Exactly solvable pieces for the spin-1/2 Heisenberg model on a partly bond-decorated hexaboride net, J = (1, 1)

Spins 1/2 sit on the infinite hexaboride net with an extra site on each bond of one kind. Its 3D cell has nine sites (A1 to A6, B1 to B3), and B1(1,0,0) is B1 shifted by (1,0,0) cells. Each cell's 18 bonds form two symmetry classes:
class 1, J₁ = 1: A1–A2, A1–A4, A1–A5, A1–A6, A2–A3, A2–A4, A2–A6, A3–A4, A3–A5, A3–A6, A4–A5, A5–A6 (original bonds, making octahedra)
class 2, J₂ = 1: A1–B1(1,0,0), A2–B3(0,0,−1), A3–B1, A4–B2, A5–B3, A6–B2(0,1,0) (making three-site paths)
H = Σ J Sᵢ·Sⱼ counts each bond once, with ħ = 1. Bound the ground-state energy per site, e.

Decimal bounds are rounded outwards (lower ones down, upper ones up). Gaps and percentages come from the printed numbers.

Let cₖ be the mean of ⟨S·S⟩ over class k. The classes have 4/3 and 2/3 bonds per site, so e = (4/3)c₁ + (2/3)c₂. An operator inequality on a small piece, averaged over its symmetry copies, constrains c₁ and c₂ in any state. Minimizing e under such constraints gives a lower bound. A piece's sites are numbered as listed, and a sum of spins shares its letter with its quantum number.

Single bonds allow −3/4 ≤ c₁, c₂ ≤ 1/4, so e ≥ −3/2, with the optimum c = (−3/4, −3/4).

Stars.
(a) On the two-arm star {B1, A3, A1(−1,0,0)}, K = S₂+S₃ and T = S₁+K give S₁·K = (1/2)T(T+1) − (1/2)K(K+1) − 3/8, with minimum −1 at (K, T) = (1, 1/2) (next 0 at (0, 1/2), then 1/2 at (1, 3/2)). Its two bonds of class 2 give 2c₂ ≥ −1, which the last optimum's −3/2 violates.
(b) On the five-arm star {A1, A2, A4, A5, A6, B1(1,0,0)}, K = S₂+…+S₆ and T = S₁+K give S₁·K = (1/2)T(T+1) − (1/2)K(K+1) − 3/8, with minimum −7/4 at (K, T) = (5/2, 2) (next −5/4 at (3/2, 1), then −3/4 at (1/2, 0)). Its bonds 1–2, 1–3, 1–4, 1–5 (class 1) and 1–6 (class 2) give 4c₁ + c₂ ≥ −7/4, which the last optimum's −15/4 violates.
By (a) and (b), e = (1/6)(2c₂) + (1/3)(4c₁ + c₂) ≥ −1/6 − 7/12 = −3/4, now at c = (−5/16, −1/2).

Simplices.
(c) On the triangle {A1, A2, A6}, T = S₁+S₂+S₃ gives S₁·S₂ + S₁·S₃ + S₂·S₃ = (1/2)T(T+1) − 9/8, with minimum −3/4 at T = 1/2 (next 3/4 at 3/2). Its three bonds of class 1 give 3c₁ ≥ −3/4, which the last optimum's −15/16 violates.
By (a) and (c), e = (1/3)(2c₂) + (4/9)(3c₁) ≥ −1/3 − 1/3 = −2/3, now at c = (−1/4, −1/2).

Complete multipartite pieces.
(d) On the square pyramid {A1, A2, A5, A4, A6}, K = S₂+S₃, L = S₄+S₅ and T = S₁+K+L give S₁·K + S₁·L + K·L = (1/2)T(T+1) − (1/2)L(L+1) − (1/2)K(K+1) − 3/8, with minimum −2 at (K, L, T) = (1, 1, 1/2) (next −1 at (0, 1, 1/2)), up to swapping like groups of sites. Its eight bonds of class 1 give 8c₁ ≥ −2, which the last optimum's −2 just meets.
They gain nothing, as c = (−1/4, −1/2) still satisfies the one inequality kept for these pieces.

Pieces with weighted inner bonds.
(e) On the 6-site piece {A1, B1(1,0,0), A2, A6, A4, A5}, K = S₃+S₄, L = S₅+S₆, M = S₂+K+L and T = S₁+M give 2S₁·M + S₅·S₆ + S₃·S₄ = T(T+1) − M(M+1) + (1/2)L(L+1) + (1/2)K(K+1) − 9/4, with minimum −3 at (K, L, M, T) = (0, 0, 1/2, 0), (0, 1, 3/2, 1) and (1, 1, 5/2, 2) (next −2 at (0, 1, 1/2, 0) and (1, 1, 3/2, 1)), up to swapping like groups of sites. Its bonds 1–3, 1–4, 1–5, 1–6, 3–4, 5–6 (class 1) and 1–2 (class 2), counted with their weights, give 10c₁ + 2c₂ ≥ −3, which the last optimum's −7/2 violates.
By (a) and (e), e = (1/5)(2c₂) + (2/15)(10c₁ + 2c₂) ≥ −1/5 − 2/5 = −3/5, now at c = (−1/5, −1/2).

Trial states give upper bounds.
Point the spins in a plane, with A1 at 0°, A2 at 120°, A3 at 0°, A4 at 240°, A5 at 120°, A6 at 240°, B1 at 180°, B2 at 60°, B3 at 300° in every cell. Then c₁ = (1/4)cos 120° and c₂ = (1/4)cos 180°, so e ≤ −1/3 < −0.3333.
Put A4, A6, B1 and B3 down and A1, A2, A3, A5 and B2 up in every cell. Then 8 of 12 and 6 of 6 bonds are antiparallel, so c = (−1/12, −1/4) and e ≤ −5/18 < −0.2777.
On each antiparallel bond, with i up and j down, now apply exp(−2iθ SˣᵢSʸⱼ), and write s = sin θ, u = cos θ. These gates commute, and a partner of spin S shortens a site's mean spin by u^(2S). Summing 2S over a site's partners gives m = 3 (A1, A2, A3, A5), 5 (A4, A6) and 2 (B1, B2, B3). With g = uᵐ⁻¹, a gated bond's ⟨S·S⟩ is multiplied by gᵢgⱼ + s(gᵢ + gⱼ), and any other's by u^(2S) for each partner that its ends don't share:
  c₁ = (1/12)u² − (1/6)u⁶ − (1/6)su² − (1/6)su⁴
  c₂ = −(1/6)u³ − (1/12)u⁵ − (1/4)su − (1/6)su² − (1/12)su⁴
At s = 0.34, c ≈ (−0.13603, −0.35213) and e ≤ −0.4161.
Or isolate the bonds {A1, A2}, {A4, B2} and {A5, B3} and the two-arm star {A3, A6, B1}, repeated in every cell. Rotation-averaged ground states make all other bonds vanish. On {A3, A6, B1}, the levels are those of (a). So e ≤ (−3 × 3/4 − 1)/9 = −13/36 < −0.3611.

Each row keeps the pieces above it, except in the last column. Gaps run from the exact fractions above to the −0.4161 of the gated state, relative to its magnitude.
pieces added | inequalities kept for these pieces (the strongest for each left side) | e ≥ | gap | e ≥ from these and single bonds
single bonds | 4 | −1.5000 | 260% | −1.5000
stars | 6 | −0.7500 | 80% | −0.7500
simplices | 1 | −0.6667 | 60% | −0.8334
complete multipartite pieces | 1 | −0.6667 | 60% | −0.8334
pieces with weighted inner bonds | 12 | −0.6000 | 44% | −0.7000
The last column also rests on:
  for simplices, e = (2/3)c₂ + (4/9)(3c₁) ≥ −1/2 − 1/3 = −5/6
  for complete multipartite pieces, e = (2/3)c₂ + (1/6)(8c₁) ≥ −1/2 − 1/3 = −5/6
  for pieces with weighted inner bonds, e = (2/5)c₂ + (2/15)(10c₁ + 2c₂) ≥ −3/10 − 2/5 = −7/10
Of the inequalities kept in all rows together, 15 aren't printed above, as no bound in the table needs them.

So −0.6000 ≤ e ≤ −0.4161. The gated state leaves slack 0.2957 in (a) and 0.9354 in (e). Multiplied by 1/5 and 2/15, that is 32% and 68% of the gap of 0.1839. With e ≤ −0.4161, the inequalities above force −0.250 ≤ c₁ ≤ −0.062; −0.500 ≤ c₂ ≤ −0.124.

Varying J₂ alone needs no new inequality. The bound is then a broken line:
J₂ | optimal c | e ≥
0 to 2/5 | (−1/4, −1/4) | −1/3 − (1/6)J₂
2/5 to 2 | (−1/5, −1/2) | −4/15 − (1/3)J₂